Both bounds from the moments of r₁₂: masses 3 and 1 with the repulsion 1/(20r)

In the 3D continuum, two particles around a fixed centre have, in scaled units,
H = p₁²/6 + p₂²/2 − 1/r₁ − 1/r₂ + V, with V = 1/(20r₁₂).
Bound the lowest energy E.

Final and intermediate bounds are rounded outwards (lower ones down, upper ones up), with their terms rounded in the safe direction and Δ down. Gaps come from the printed bounds.

1. The bare state. Without V the ground state is φ = exp(−3r₁ − r₂), at −2, and the next level is 3/8 higher. That alone gives E ≥ −2. Convolving the two clouds gives u = r₁₂ the density −(81u/64 − 81u²/16)e^(−2u) + (81u/64 + 27u²/16)e^(−6u), so
⟨1/u⟩ = 57/64, ⟨u⟩ = 205/128, ⟨u²⟩ = 10/3, ⟨u³⟩ = 9851/1152, ⟨u⁴⟩ = 235/9, ⟨u⁵⟩ = 639755/6912.

2. Lower bounds. For any f(u), write ⟨f⟩φ as fφ plus a part orthogonal to φ. A state's overlap with the first is limited by its ⟨V⟩, and with the second by its excitation energy, through Cauchy–Schwarz. So E ≥ −2 + Δ whenever 0 < Δ < 3/8 and ⟨f⟩²/Δ ≥ ⟨f²/V⟩ + Var f/(3/8 − Δ).
f = 1 is Bazley's choice: ⟨1/V⟩ ≤ 32.032 allows Δ = 0.03121, so E ≥ −1.96879.
f = 1 − 0.23u: f² = 1 − 0.46u + 0.0529u², ⟨f⟩ ≥ 0.63164, ⟨f²/V⟩ ≤ 10.412 and Var f ≤ 0.04065. As 0.63164²/0.03787 ≥ 10.412 + 0.04065/(3/8 − 0.03787), E ≥ −1.96213.
f = 1 − 0.45u + 0.057u²: f² = 1 − 0.9u + 0.3165u² − 0.0513u³ + 0.003249u⁴, ⟨f⟩ ≥ 0.46929, ⟨f²/V⟩ ≤ 5.3849 and Var f ≤ 0.03952. As 0.46929²/0.04002 ≥ 5.3849 + 0.03952/(3/8 − 0.04002), E ≥ −1.95998.

3. Upper bounds. The trial state g(u)φ lies ⟨(2/3)g′² + Vg²⟩/⟨g²⟩ above −2.
g = 1: E ≤ −2 + 0.044532 ≤ −1.95546.
g = 1 + 0.03u: g² = 1 + 0.06u + 0.0009u² and g′² = 0.0009, so E ≤ −2 + (0.0006 + 0.047604)/1.0990 ≤ −1.95613.
A quadratic term would gain less than 0.00007 (uncertified).

Result: −1.95998 ≤ E ≤ −1.95613. Relative to the trial energy's rise above step 1, 0.04387, the gaps are 28.9% (constant f), 13.7% (linear f) and 8.8% (quadratic f). A large basis gives −1.95627 (uncertified), 0.00371 above the lower bound and 0.00014 below the upper.